Weighted clusters for a compass–Heisenberg-type model on the Lieb lattice, K = (−1, −1), J = 0.2

Spins 1/2 with Pauli matrices σ = (X, Y, Z) sit on the infinite Lieb lattice (a square lattice with an extra site on every bond). Its 2D cell has three sites (A, B1, B2), and B1(0,1) is B1 shifted by (0,1) cells. Each cell's four bonds form two symmetry classes:
class 1, K₁ = −1: x-bond A–B1; z-bond A–B2 (making three-site paths)
class 2, K₂ = −1: y-bonds A–B1(0,1), A–B2(−1,0) (making three-site paths)
H = Σ K σᵞᵢσᵞⱼ + J Σ σᵢ·σⱼ counts each bond once, with J = 0.2. Here γ is the bond's own axis. Bound the ground-state energy per site, e.

Bounds are rounded outwards (lower ones down, upper ones up). Gaps and percentages come from the printed numbers.

Let k₁, k₂ be the means of ⟨σᵞσᵞ⟩ over each class and c₁, c₂ those of ⟨σ·σ⟩ over each class. Then e = −(2/3)k₁ − (2/3)k₂ + (2/15)c₁ + (2/15)c₂. A symmetry that permutes the bonds' axes permutes X, Y and Z with them, by a rotation that includes time reversal if the permutation is odd. One bond is diagonal in Bell states, with levels 0.4, 1.2, −0.8, −0.8. Term by term, e ≥ −(4/3) × 0.8 > −1.0667.

Any state bounds e from above. These repeat a unit along the given cell vectors, perhaps with commuting or disjoint gates on top, so that interval arithmetic can evaluate them on the infinite lattice.
optimized unit | repeated by | e ≤
six unentangled spins | (1,1) (1,−1) | −0.6666
six spins with 8 commuting gates exp(−iθSᶻSᶻ), one a bond, in local axes | (1,1) (1,−1) | −0.7121
two 12-site clusters | (2,2) (2,−2) | −0.7015
two 12-site clusters joined by five 4-site and one 3-site gate | (2,2) (2,−2) | −0.7133

For Anderson's cluster bound, spread one cell's total couplings, −2 for k₁, −2 for k₂, 0.4 for c₁ and 0.4 for c₂, over the matching terms in a cluster, to make an operator W. Averaged over its symmetry copies, ⟨W⟩ = 3e in the ground state, so e ≥ λ/3 for its lowest eigenvalue λ. The weights can be tuned, and other terms added with weights that cancel over equivalent places, since neither changes that average. These are five of 46 clusters tried with tuned weights, each the best trade-off of bound and simplicity in its size range, except III, picked as a weaker contrast:
I, a class-1 bond with two of its four neighbours and one further site: A, B1, B2(−1,0), B2, A(−1,0)
II, A with its four neighbours and two further sites: A, B1, B2, B1(0,1), B2(−1,0), A(−1,0), A(0,1)
III, A with its four neighbours and two further sites: A, B1, B2, B1(0,1), B2(−1,0), A(1,0), A(0,−1)
IV, A with its four neighbours and four further sites: A, B1, B2, B1(0,1), B2(−1,0), A(−1,0), A(0,1), B1(−1,0), B2(0,1)
V, A with its four neighbours and six further sites: A, B1, B2, B1(0,1), B2(−1,0), A(−1,0), A(0,1), B1(−1,0), B2(0,1), B1(−1,1), B2(−1,1)

The table has certified lower bounds on e, with the number of free weights in brackets. The gap is from a row's best bound to the best trial state's energy, relative to that energy's magnitude, 0.7133.
cluster | sites | bonds by class | equal weights | tuned weights | added pair terms | added four-site terms | gap | seconds
I | 5 | 3+1 | −0.7372 | −0.7296 (4) | −0.7279 (9) | none free | 2.0% | 0.1
II | 7 | 4+2 | −0.7316 | −0.7186 (2) | −0.7185 (4) | none free | 0.73% | 0.2
III | 7 | 2+4 | −0.7477 | −0.7328 (2) | −0.7328 (4) | none free | 2.7% | 0.2
IV | 9 | 6+2 | −0.7924 | −0.7172 (4) | −0.7168 (11) | not run | 0.49% | 0.5
V | 11 | 6+4 | −0.7273 | −0.7169 (6) | −0.7152 (32) | not run | 0.27% | 12
On V, tuned weights close 74% of the gap from −0.7273 and added pair terms 12%. The 5 sites of I beat the 7 of III by 0.0049.

Number the sites of II from 1 to 7. Each row's terms share its weight evenly.
for | terms | equal weight | mean in a ground state of that W | tuned weight
k₁ | 1–2, 1–3 | −1 | 0.275 | −1.58
k₁ | 4–7, 5–6 | −1 | 0.485 | −0.42
k₂ | 1–4, 1–5 | −2 | 0.831 | −2
c₁ | 1–2, 1–3 | 0.2 | −0.337 | 0.35
c₁ | 4–7, 5–6 | 0.2 | −0.011 | 0.05
c₂ | 1–4, 1–5 | 0.4 | 0.743 | 0.4
Equal weights let k₁ be 0.275 on 1–2 but 0.485 on the equivalent 4–7. Tuning gives these two terms the weights −0.79 and −0.21, and both means become 0.280 in a mixture of the tuned W's lowest states. With these rounded weights, interval Cholesky factorization proves W ≥ −2.1556, so e ≥ −0.7186.

The best lower bound is the table's entry for V with added pair terms, whose certificate isn't printed. So −0.7152 ≤ e ≤ −0.7133. Diagonalizing 12 sites with periods (2,0) (0,2) gives an uncertified −0.7148.

Retuning cluster V, without added terms, at other values of J gives these bounds, beside its uncertified means:
J | e ≥ | k₁ | k₂ | c₁ | c₂
−0.4 | −1.2795 | 0.25 | 0.91 | 0.96 | 0.95
−0.2 | −1.0276 | 0.29 | 0.87 | 0.94 | 0.92
0 | −0.7877 | 0.37 | 0.81 | 0.34 | 0.81
0.4 | −0.6744 | 0.12 | 0.98 | −0.75 | 0.96
0.6 | −0.7566 | 0.43 | −0.24 | −0.12 | −1.46
1 | −1.4052 | −0.49 | −0.27 | −1.46 | −1.41
Used as a trial state at another J, the original ground state has energy e + ((2/3)c₁ + (2/3)c₂)(J − 0.2), which can't be below that row's bound. Since e ≤ −0.7133, J = 0.4 gives (2/3)c₁ + (2/3)c₂ ≥ (−0.6744 + 0.7133)/0.2 ≥ 0.194 and J = 0 gives (2/3)c₁ + (2/3)c₂ ≤ (−0.7877 + 0.7133)/(−0.2) ≤ 0.372.